Sums of squares for a spin-½ chain of period two with XX, XZ and YY terms

Each cell n ∈ ℤ has two spins ½, with Pauli matrices (Xₙ, Yₙ, Zₙ) and (X′ₙ, Y′ₙ, Z′ₙ), and

H = Σₙ [−X′ₙXₙ₊₁ + 0.25 X′ₙZₙ₊₁ − 0.5 YₙY′ₙ].

Bound the ground-state energy per cell, e, by writing H as a constant plus squares.

Bounds are rounded outwards (lower ones down, upper ones up), but values after ≈ are rounded to the nearest. Gaps come from the printed numbers.

Term by term, e ≥ −1.75. Anticommuting terms do better: (−X′₁X₂ + 0.25X′₁Z₂ − 0.5Y₁Y′₁)² = 1.3125, so e ≥ −√1.3125 ≥ −1.146.

A square A†A has a nonnegative mean, and a Pauli string's lies in [−1, 1]. Write ≃ for equality once summed over translates.
A = 9 − 4Y₁Y′₁ − 8X′₁X₂ + 2X′₁Z₂ has A†A = 165 − 72Y₁Y′₁ − 144X′₁X₂ + 36X′₁Z₂.
The summand of H is then ≃ (1/144) A†A − 55/48, so e ≥ −55/48 ≈ −1.1458. That does no better than the anticommuting sets.

Matrix-product states of bond dimension χ give e ≤ −1.0923 (χ = 2 to 32). The best product state found has −1.0308, which puts the correlation energy at about 0.0615. Gaps to −1.0923 below are fractions of that.

A semidefinite program finds the best squares built from all strings, of limited length, in a window of sites (ordered 1, 1′, 2, …), with leftover terms of H bounded by their size:

most factors | most sites spanned | window | strings | e ≥ | gap | time
1 | 1 | 4 | 13 | −1.531 | 713% | 0.02 s
1 | 1 | 12 | 37 | −1.531 | 713% | 0.02 s
2 | 2 | 4 | 40 | −1.1457 | 87% | 0.02 s
2 | 2 | 10 | 112 | −1.1457 | 87% | 0.04 s
2 | 3 | 6 | 100 | −1.1457 | 87% | 0.04 s
3 | 3 | 4 | 112 | −1.1457 | 87% | 0.04 s
3 | 3 | 6 | 208 | −1.106 | 22% | 0.09 s
2 | 3 | 10 | 184 | −1.1457 | 87% | 0.07 s
3 | 3 | 8 | 304 | −1.0964 | 6.7% | 0.2 s
3 | 3 | 12 | 496 | −1.0945 | 3.6% | 0.6 s
3 | 4 | 6 | 397 | −1.106 | 22% | 0.2 s
4 | 4 | 6 | 640 | −1.106 | 22% | 0.7 s
4 | 4 | 8 | 1024 | −1.0964 | 6.7% | 2 s

So −1.0945 ≤ e ≤ −1.0923. The lower bound comes from the row (3, 3, 12), by a separate certificate that is not printed. The row (3, 3, 12) falls from −1.0945 to −1.103 when the squares may not use X′ₙXₙ₊₁ anywhere, −1.1019 without YₙY′ₙ, −1.1015 without YₙZ′ₙXₙ₊₁, −1.1010 without X′ₙZₙ₊₁Y′ₙ₊₁, −1.0992 without the identity, −1.0980 without X′ₙZₙ₊₁, −1.0947 without YₙZ′ₙZₙ₊₁ and −1.0946 without X′ₙXₙ₊₁Y′ₙ₊₁. Other strings, which it uses no more than these, were not tested.

uncertified mean | best row's optimum | trial state
X′ₙXₙ₊₁ | 0.905 | 0.910
X′ₙZₙ₊₁ | −0.226 | −0.228
YₙY′ₙ | 0.266 | 0.250